Ising chain, with J₁, J₃, K, L and h

An infinite chain has spins σ = ±1. The energy is the sum over i of w = J₁σᵢ₋₁σᵢ + J₃σᵢ₋₃σᵢ + Kσᵢ₋₃σᵢ₋₂σᵢ₋₁σᵢ + Lσᵢ₋₃σᵢ₋₁σᵢ − hσᵢ. Bound the least energy per site, E₀, over all sequences, for (J₁, J₃, K, L, h) = (1, 2, 1, 2, 1), (−1, 7, −1, −7, 2) and (−4, 4, −1, 3, 3).

A sequence is a walk v → v′ on 8 states, the last three symbols, and w(x) is the cost of appending x. For any function u, u(v′) − u(v) telescopes, so E₀ ≥ min [w + u(v′) − u(v)] over all steps. Any cycle's mean cost is an upper bound, and the best u reaches the minimum mean cycle.

For (1, 2, 1, 2, 1), no step is cheaper than appending − to +++, so E₀ ≥ −1 − 2 − 1 − 2 + 1 = −5. Howard's policy iteration chooses one step p from each state, at first the cheapest. It keeps the best cycle, reroutes the states that miss it, and solves u(v) = w − (cycle mean) + u(v′) along p. The next round takes the steps of least w + u(v′). The table gives each round's p, after rerouting, and its u.

v | w(+) | w(−) | p₁ | u₁ | p₂ | u₂ | p₃ | u₃
+++ | 5 | −5 | − | −4 | − | 0 | − | 0
++− | −3 | 3 | + | −1 | − | 14/5 | + | 16/7
+−+ | 3 | −3 | − | 0 | + | 12/5 | − | 18/7
+−− | −1 | 1 | + | −7 | + | −12/5 | + | −6/7
−++ | −5 | 5 | + | −7 | + | −14/5 | + | −16/7
−+− | −1 | 1 | + | 1 | − | 4/5 | − | 20/7
−−+ | −3 | 3 | + | −8 | + | −18/5 | + | −18/7
−−− | −3 | 3 | + | −9 | + | −22/5 | + | −20/7

Gaps are relative to the full range of the energy per site, from the minimum to the maximum mean cycle, 54/7.
Round 1: repeating (−+) gives E₀ ≤ −2. The worst step, −+− → +−−, gives E₀ ≥ 1 − 7 − 1 = −7, a gap of 65%.
Round 2: repeating (−−+++) gives E₀ ≤ −11/5. The worst step, +−+ → −+−, gives E₀ ≥ −3 + 4/5 − 12/5 = −23/5, a gap of 31%.
Round 3: repeating (−+−−+++) gives E₀ ≤ −19/7. Take u = u₃. Then no excess Δ = w + u(v′) − u(v) + 19/7 is negative:

v | u | Δ(+) | Δ(−)
+++ | 0 | 54/7 | 0
++− | 16/7 | 0 | 18/7
+−+ | 18/7 | 6/7 | 0
+−− | −6/7 | 0 | 12/7
−++ | −16/7 | 0 | 86/7
−+− | 20/7 | 10/7 | 0
−−+ | −18/7 | 0 | 78/7
−−− | −20/7 | 0 | 40/7

Δ vanishes along +−− → −−+ → −++ → +++ → ++− → +−+ → −+− → +−−, which repeats (+++−+−−), so E₀ = (−J₁ − J₃ − K − 7L − h)/7 = −19/7. No other cycle ties. A cheapest fault, …(+++−+−−) +++−+++−+−− (+++−+−−)…, pays 6/7 on +−+ → −++. Now vary L alone. As E₀ is concave, certificates at the crossings and limits (not shown) prove the whole table.

a ground state | E₀ | range
(++−−−+−) | (7L − 3)/7 | L ≤ −15/7
(+++−−−+−) | (L − 3)/2 | −15/7 ≤ L ≤ −1
(+−) | −2 | −1 ≤ L ≤ 1
(+++−) | (−3 − L)/2 | 1 ≤ L ≤ 11/7
(+++−+−−) | (−5 − 7L)/7 | L ≥ 11/7

For (−1, 7, −1, −7, 2), no step is cheaper than appending + to −+−, so E₀ ≥ 1 − 7 − 1 − 7 − 2 = −16.

v | w(+) | w(−) | p₁ | u₁ | p₂ | u₂ | p₃ | u₃
+++ | −4 | 4 | + | 0 | − | −6 | − | 62/5
++− | 14 | −14 | − | −26 | − | −17 | − | 0
+−+ | −2 | 2 | + | 4 | − | 0 | + | 84/5
+−− | 12 | −12 | − | −16 | − | −10 | − | 28/5
−++ | −2 | 2 | + | 2 | − | −8 | − | 52/5
−+− | −16 | 16 | + | −8 | + | −9 | + | 46/5
−−+ | −4 | 4 | + | 2 | − | 2 | + | 74/5
−−− | −14 | 14 | + | −8 | + | −5 | + | 46/5

Gaps are relative to the full range, 112/5.
Round 1: repeating (+) gives E₀ ≤ −4. The worst step, −++ → ++−, gives E₀ ≥ 2 − 26 − 2 = −26, a gap of 98%.
Round 2: repeating (−+) gives E₀ ≤ −7. The worst step, −−+ → −++, gives E₀ ≥ −4 − 8 − 2 = −14, a gap of 31%.
Round 3: repeating (−−++−) gives E₀ ≤ −42/5. Take u = u₃. Then no excess Δ = w + u(v′) − u(v) + 42/5 is negative:

v | u | Δ(+) | Δ(−)
+++ | 62/5 | 22/5 | 0
++− | 0 | 196/5 | 0
+−+ | 84/5 | 0 | 14/5
+−− | 28/5 | 148/5 | 0
−++ | 52/5 | 42/5 | 0
−+− | 46/5 | 0 | 104/5
−−+ | 74/5 | 0 | 34/5
−−− | 46/5 | 0 | 112/5

Δ vanishes along −−− → −−+ → −++ → ++− → +−− → −−−, which repeats (++−−−), so E₀ = (J₁ − 3J₃ + K + 3L + h)/5 = −42/5. No other cycle ties. A cheapest fault, …(++−−−) +−++−−− (++−−−)…, pays 34/5 on −−+ → −+−. Now vary K alone.

a ground state | E₀ | range
(+−) | K − 6 | K ≤ −11/4
(++−−−) | (K − 41)/5 | −11/4 ≤ K ≤ 13/8
(+++−−−) | (−22 − K)/3 | 13/8 ≤ K ≤ 2
(+++−−−+−) | (−14 − K)/2 | 2 ≤ K ≤ 9
(+−−−) | (−5 − 2K)/2 | K ≥ 9

For (−4, 4, −1, 3, 3), no step is cheaper than appending + to −−+, so E₀ ≥ −4 − 4 − 1 − 3 − 3 = −15.

v | w(+) | w(−) | p₁ | u₁ | p₂ | u₂ | p₃ | u₃
+++ | −1 | 1 | + | 0 | − | 0 | − | 0
++− | 3 | −3 | − | −26 | − | −34/5 | − | −34/5
+−+ | 1 | −1 | − | −22 | − | 2 | + | −2/5
+−− | 1 | −1 | + | −24 | + | −48/5 | + | −48/5
−++ | −13 | 13 | + | −12 | + | −36/5 | + | −36/5
−+− | −1 | 1 | − | −22 | − | −14/5 | − | −14/5
−−+ | −15 | 15 | + | −26 | + | −82/5 | + | −82/5
−−− | 1 | −1 | + | −24 | + | −48/5 | + | −48/5

Gaps are relative to the full range, 172/15.
Round 1: repeating (+) gives E₀ ≤ −1. The worst step, +++ → ++−, gives E₀ ≥ 1 − 26 = −25, a gap of 209%.
Round 2: repeating (−−+++) gives E₀ ≤ −29/5. The worst step, +−+ → −++, gives E₀ ≥ 1 − 36/5 − 2 = −41/5, a gap of 21%.
Round 3: repeating (−−+++) gives E₀ ≤ −29/5. Take u = u₃. Then no excess Δ = w + u(v′) − u(v) + 29/5 is negative:

v | u | Δ(+) | Δ(−)
+++ | 0 | 24/5 | 0
++− | −34/5 | 76/5 | 0
+−+ | −2/5 | 0 | 12/5
+−− | −48/5 | 0 | 24/5
−++ | −36/5 | 0 | 96/5
−+− | −14/5 | 36/5 | 0
−−+ | −82/5 | 0 | 172/5
−−− | −48/5 | 0 | 24/5

Δ vanishes along +−− → −−+ → −++ → +++ → ++− → +−−, which repeats (+++−−), so E₀ = (J₁ − 3J₃ + K − 3L − h)/5 = −29/5. No other cycle ties. A cheapest fault, …(+++−−) ++++−− (+++−−)…, pays 24/5 on +++ → +++. Now vary L alone.

a ground state | E₀ | range
(+) | L − 4 | L ≤ −1
(+++−−−) | −5 | −1 ≤ L ≤ 5/3
(+++−−) | (−20 − 3L)/5 | 5/3 ≤ L ≤ 65/7
(+++−+−−) | (−2 − 7L)/7 | L ≥ 65/7